Necessary and sufficient conditions for the Yukawa potential to bind in two dimensions

In the continuum in two dimensions, H = −∇² − g v(r) (ħ = 1, mass ½), with v(r) = e^(−r)/r. For angular momenta m = 1, 2, 3, 4, 5, 7 and 12, bound the coupling at which the first bound state appears.

Bounds and their coefficients are rounded outwards (lower bounds down, sufficient couplings up). The table of lower bounds and the errors come from the printed numbers.

With t = ln r and λ = m, a sector binds exactly when some w(t), which stands for the radial function, has ∫(w′² + λ²w²) dt < g∫q w² dt, where q = r²v. Hölder's inequality and the sharp Sobolev inequality on the line then require g^p I(p) ≥ C(2λ)^(2p−1), with I(p) = ∫q^p dt and C = p^p Γ(p)²/((p − 1)^(p−1) Γ(2p)) (Glaser–Martin–Grosse–Thirring). p = 1 is Bargmann's condition.

I(1) = ∫ e^(−r) dr = 1, so g ≥ 2λ
I(5/4) = ∫ r^(1/4) e^(−5r/4) dr ≈ 0.685778, so g ≥ 3.4867λ^(6/5)
I(3/2) = ∫ √r e^(−3r/2) dr = √6 √π/9 ≈ 0.482401, so g ≥ 4.1518λ^(4/3)
I(2) = ∫ r e^(−2r) dr = 1/4 = 0.25, so g ≥ 4.6188λ^(3/2)
I(3) = ∫ r²e^(−3r) dr = 2/27 ≈ 0.0740741, so g ≥ 4.5978λ^(5/3)
I(4) = ∫ r³e^(−4r) dr = 3/128 = 0.0234375, so g ≥ 4.3854λ^(7/4)
I(6) = ∫ r⁵e^(−6r) dr = 5/1944 ≈ 0.00257202, so g ≥ 4.0307λ^(11/6)
p → ∞ is Hardy's bound. q peaks at r ≈ 1.00, where dq/dr = (1 − r)e^(−r) vanishes, and q ≤ 0.36788 gives g ≥ 2.7182λ².

The resulting lower bounds on g are:
m | p = 1 | 5/4 | 3/2 | 2 | 3 | 4 | 6 | ∞
1 | 2.00 | 3.48 | 4.15 | 4.618 | 4.59 | 4.38 | 4.03 | 2.71
2 | 4.00 | 8.01 | 10.4 | 13.0 | 14.59 | 14.750 | 14.36 | 10.8
3 | 6.00 | 13.0 | 17.9 | 23.9 | 28.6 | 29.98 | 30.20 | 24.4
4 | 8.00 | 18.4 | 26.3 | 36.9 | 46.3 | 49.6 | 51.18 | 43.4
5 | 10.0 | 24.0 | 35.4 | 51.6 | 67.2 | 73.3 | 77.05 | 67.9
7 | 14.0 | 36.0 | 55.5 | 85.5 | 117 | 132 | 142.7 | 133
12 | 24.0 | 68.7 | 114 | 191 | 289 | 339 | 383 | 391

Any trial w gives a sufficient coupling, the left side's integral over the right's. Calogero's has a kink at r = R, and the Sobolev optimizers are smooth.
m = 1: min(r/R, R/r) with R = 0.9 gives 2/0.31037, or 6.45. sech(ln(r/0.83)) gives (8/3)/0.561613, or 4.749.
m = 2: min(r/R, R/r)² with R = 0.96 gives 4/0.17406, or 23.0. sech³(2 ln(r/0.87)/3) gives (256/35)/0.492840, or 14.842.
m = 3: min(r/R, R/r)³ with R = 0.98 gives 6/0.11945, or 50.3. sech⁵(3 ln(r/0.89)/5) gives (1024/77)/0.436839, or 30.45.
m = 4: min(r/R, R/r)⁴ with R = 0.97 gives 8/0.090577, or 88.4. sech⁵(4 ln(r/0.93)/5) gives (4096/231)/0.345340, or 51.346.
m = 5: min(r/R, R/r)⁵ with R = 1 gives 10/0.072855, or 137.3. sech⁸(5 ln(r/0.93)/8) gives (65536/2431)/0.346504, or 77.81.
m = 7: min(r/R, R/r)⁷ with R = 1 gives 14/0.052289, or 268. sech⁸(7 ln(r/0.96)/8) gives (458752/12155)/0.256720, or 147.02.
m = 12: min(r/R, R/r)¹² with R = 1.1 gives 24/0.030456, or 789. sech⁸(3 ln(r/0.99)/2) gives (786432/12155)/0.153849, or 420.6.

A validated node count gives the true thresholds, and relative errors are measured from the middle of its interval. The table has them for the better upper bound and for the best finite p above. Its last columns share out the latter's loss, unless that is negligible, between the two inequalities, in the true state (uncertified).
m | between | upper bound's error | p | its error | Hölder's share | Sobolev's
1 | 4.7064 and 4.7065 | 0.90% | 2 | 1.9% | 68% | 32%
2 | 14.8106 and 14.8107 | 0.21% | 4 | 0.41% | 69% | 31%
3 | 30.336 and 30.337 | 0.37% | 6 | 0.45% | 59% | 41%
4 | 51.2929 and 51.2930 | 0.10% | 6 | 0.22% | 66% | 34%
5 | 77.683 and 77.684 | 0.16% | 6 | 0.82% | 57% | 43%
7 | 146.771 and 146.772 | 0.17% | 6 | 2.8% | 54% | 46%
12 | 414.62 and 414.63 | 1.4% | 6 | 7.6% | 53% | 47%